Weighted clusters for the spin-1/2 XXZ model on a bond-depleted simple cubic lattice, J = (1, 1, 1), Δ = 2

Spins 1/2 sit on an infinite simple cubic lattice with 1/3 of its bonds removed. Its 3D cell has eight sites (A1 to A4, B1 to B4), and A2(0,1,0) is A2 shifted by (0,1,0) cells. Each cell's 16 bonds form three symmetry classes:
class 1, J₁ = 1: A1–A2, A1–A2(0,1,0), A1–A4, A1–A4(0,0,1), A2–A3, A2–A3(0,0,1), A3–A4, A3–A4(0,−1,0) (making sheets)
class 2, J₂ = 1: B1–B2, B1–B3, B2–B4, B3–B4 (making squares)
class 3, J₃ = 1: A1–B4, A2–B3(−1,0,0), A3–B1, A4–B2(−1,1,−1) (making dimers)
H = Σ J (SˣᵢSˣⱼ + SʸᵢSʸⱼ + Δ SᶻᵢSᶻⱼ) counts each bond once, with Δ = 2 and ħ = 1. Bound the ground-state energy per site, e.

Bounds are rounded outwards (lower ones down, upper ones up). Unless stated otherwise, gaps and percentages come from the printed numbers.

Let t₁, t₂, t₃ be the means of ⟨SˣSˣ + SʸSʸ⟩ over each class and z₁, z₂, z₃ those of ⟨SᶻSᶻ⟩ over each class. Then e = t₁ + 0.5 t₂ + 0.5 t₃ + 2z₁ + z₂ + z₃. One bond splits by its total Sᶻ, with levels −1, 0, 0.5. Term by term, e ≥ −2 × 1 = −2.0000.

Any state bounds e from above. These repeat a unit along the given cell vectors, perhaps with commuting or disjoint gates on top, so that interval arithmetic can evaluate them on the infinite lattice.
optimized unit | repeated by | e ≤
eight unentangled spins | (1,0,0) (0,1,0) (0,0,1) | −1 + 10⁻⁶
eight spins with 16 commuting gates exp(−iθSᶻSᶻ), one a bond, in local axes | (1,0,0) (0,1,0) (0,0,1) | −1.0787
one 16-site cluster | (1,0,0) (1,−1,2) (0,1,0) | −1.0607
one 16-site cluster joined by four 4-site gates | (1,0,0) (1,−1,1) (0,1,1) | −1.0780

For Anderson's cluster bound, spread one cell's total couplings, 8 for t₁, 4 for t₂, 4 for t₃, 16 for z₁, 8 for z₂ and 8 for z₃, over the matching terms in a cluster, to make an operator W. Averaged over its symmetry copies, ⟨W⟩ = 8e in the ground state, so e ≥ λ/8 for its lowest eigenvalue λ. The weights can be tuned, and other terms added with weights that cancel over equivalent places, since neither changes that average. These are five of 38 clusters tried with tuned weights, each the best trade-off of bound and simplicity in its size range, except IV, picked as a weaker contrast:
I, A1 with its five neighbours and two further sites: A1, B4, A2, A4, A2(0,1,0), A4(0,0,1), B2, B3
II, B1 with its three neighbours and six further sites: B1, A3, B2, B3, B4, A1, A2, A4, A2(0,0,−1), A4(0,−1,0)
III, a class-3 bond with its six neighbours and four further sites: A1, B4, A2, A4, A3, B1, B2, B3, A2(0,1,0), A4(0,0,1), B3(−1,0,0), B2(−1,1,−1)
IV, a class-2 square with its four neighbours and four further sites: B1, B2, B4, B3, A1, A3, A2(1,0,0), A4(1,−1,1), A2, A4, A1(1,−1,0), A3(1,0,1)
V, a class-3 bond with its six neighbours and six further sites: A1, B4, A2, A4, A3, B1, B2, B3, A2(0,1,0), A4(0,0,1), A3(0,1,0), A3(0,0,1), B3(−1,0,0), B2(−1,1,−1)

The table has certified lower bounds on e, with the number of free weights in brackets. The gap is from a row's best bound to the best trial state's energy, relative to that energy's magnitude, 1.0787.
cluster | sites | bonds by class | equal weights | tuned weights | added pair terms | added four-site terms | gap | seconds
I | 8 | 4+2+1 | −1.1270 | −1.1270 (2) | none free | none free | 4.5% | 0.5
II | 10 | 6+4+2 | −1.1287 | −1.1132 (8) | −1.0913 (18) | not run | 1.2% | 1
III | 12 | 6+4+4 | −1.1385 | −1.1019 (10) | −1.0894 (26) | not run | 0.99% | 4
IV | 12 | 8+4+4 | −1.1546 | none free | none free | not run | 7.0% | 0.2
V | 14 | 10+4+4 | −1.1440 | −1.0954 (14) | −1.0871 (40) | not run | 0.78% | 51
On V, tuned weights close 74% of the gap from −1.1440 and added pair terms 13%. The 10 sites of II beat the 12 of IV by 0.0633.

Number the sites of III from 1 to 12. Each row's terms share its weight evenly.
for | terms | equal weight | mean in a ground state of that W | tuned weight
t₁ | 1–3, 1–4 | 8/3 | −0.089 | 2.8
t₁ | 1–9, 1–10 | 8/3 | −0.138 | 4.1
t₁ | 3–5, 4–5 | 8/3 | −0.142 | 1.1
t₂ | 2–7, 2–8 | 2 | −0.184 | 2.9
t₂ | 6–7, 6–8 | 2 | −0.180 | 1.1
t₃ | 1–2 | 1 | −0.062 | 2.6
t₃ | 3–11, 4–12 | 2 | −0.185 | 1.3
t₃ | 5–6 | 1 | −0.098 | 0.1
z₁ | 1–3, 1–4 | 16/3 | −0.200 | 14.7
z₁ | 1–9, 1–10 | 16/3 | −0.228 | 1.6
z₁ | 3–5, 4–5 | 16/3 | −0.214 | −0.3
z₂ | 2–7, 2–8 | 4 | −0.220 | 7.1
z₂ | 6–7, 6–8 | 4 | −0.217 | 0.9
z₃ | 1–2 | 2 | −0.187 | 7.6
z₃ | 3–11, 4–12 | 4 | −0.234 | −0.1
z₃ | 5–6 | 2 | −0.194 | 0.5
Equal weights let t₃ be −0.185 on 3–11 but −0.062 on the equivalent 1–2. Tuning gives these two terms the weights 0.65 and 2.6, and both means become −0.106 in a mixture of the tuned W's lowest states. For total Sᶻ = 0, 1, 2, 3, 4, W's lowest levels are −8.8153, −8.8164, −8.8021, −8.6576, −6.9486, and no other sector goes below the least of them. With these rounded weights, interval Cholesky factorization proves W ≥ −8.8165, so e ≥ −1.1021. The table's −1.1019 comes from a separate certificate, with the weights tuned to seven decimals.

That optimum still tells apart operators that the lattice makes equivalent. Added terms equalize the sets (a), (b) and (c) in turn, each the best of up to four tried, using four of the 16 further free weights.
set | added terms | mean just before its turn | weight
(a) | Sᶻ₁Sᶻ₅ | 0.207 | −3.22
(a) | Sᶻ₉Sᶻ₁₀ | 0.228 | 3.22
(b) | Sᶻ₂Sᶻ₆ | 0.204 | −2.84
(b) | Sᶻ₇Sᶻ₈ | 0.214 | 2.84
(c) | Sᶻ₁Sᶻ₁₁, Sᶻ₁Sᶻ₁₂ | 0.203 | −2.93
(c) | Sᶻ₂Sᶻ₉, Sᶻ₂Sᶻ₁₀ | 0.211 | 2.73
(c) | Sᶻ₅Sᶻ₁₁, Sᶻ₅Sᶻ₁₂ | 0.203 | 0.2
The 16 earlier weights are now 4.09, 3.46, 0.45, 3.04, 0.96, 3.03, 0.59, 0.38, 7.35, 11.17, −2.52, 6.81, 1.19, 10.62, −2.61, −0.01. With this rounding, W ≥ −8.7303, so e ≥ −1.0913, a gain of 0.0108. With unrounded weights, the three steps bring 69%, 19% and 12% of the gain. The table's −1.0894 comes from a separate certificate, with all 26 free weights tuned to seven decimals.

The best lower bound is the table's entry for V with added pair terms, whose certificate isn't printed. So −1.0871 ≤ e ≤ −1.0787, which is 0.0787 to 0.0871 below the unentangled state's −1. Quantum Monte Carlo on 1152 sites at temperature 1/40 gives an uncertified −1.0825 ± 0.0001, 55% of the way from the lower bound to the upper.
uncertified mean | optimum of cluster V | best trial state | difference × coefficient in e
t₁ | −0.0741 | −0.0579 | 0.0162
t₂ | −0.1302 | −0.1083 | 0.0110
t₃ | −0.0878 | −0.0745 | 0.0067
z₁ | −0.2272 | −0.2336 | −0.0128
z₂ | −0.2268 | −0.2316 | −0.0048
z₃ | −0.2227 | −0.2306 | −0.0079
The last column adds up to 0.0084, which is cluster V's gap.

Retuning cluster III, without added terms, at other values of Δ gives these bounds, beside some of its uncertified means:
Δ | e ≥ | z₁ | z₂ | z₃
0.5 | −0.6382 | −0.06 | −0.09 | −0.07
1 | −0.7251 | −0.11 | −0.14 | −0.13
1.5 | −0.8904 | −0.20 | −0.20 | −0.19
2.5 | −1.3303 | −0.23 | −0.24 | −0.23
3 | −1.5664 | −0.24 | −0.24 | −0.24
4 | −2.0494 | −0.24 | −0.24 | −0.24
Used as a trial state at another Δ, the original ground state has energy e + (z₁ + 0.5 z₂ + 0.5 z₃)(Δ − 2), which can't be below that row's bound. Since e ≤ −1.0787, Δ = 4 gives z₁ + 0.5 z₂ + 0.5 z₃ ≥ (−2.0494 + 1.0787)/2 ≥ −0.486 and Δ = 1.5 gives z₁ + 0.5 z₂ + 0.5 z₃ ≤ (−0.8904 + 1.0787)/(−0.5) ≤ −0.376.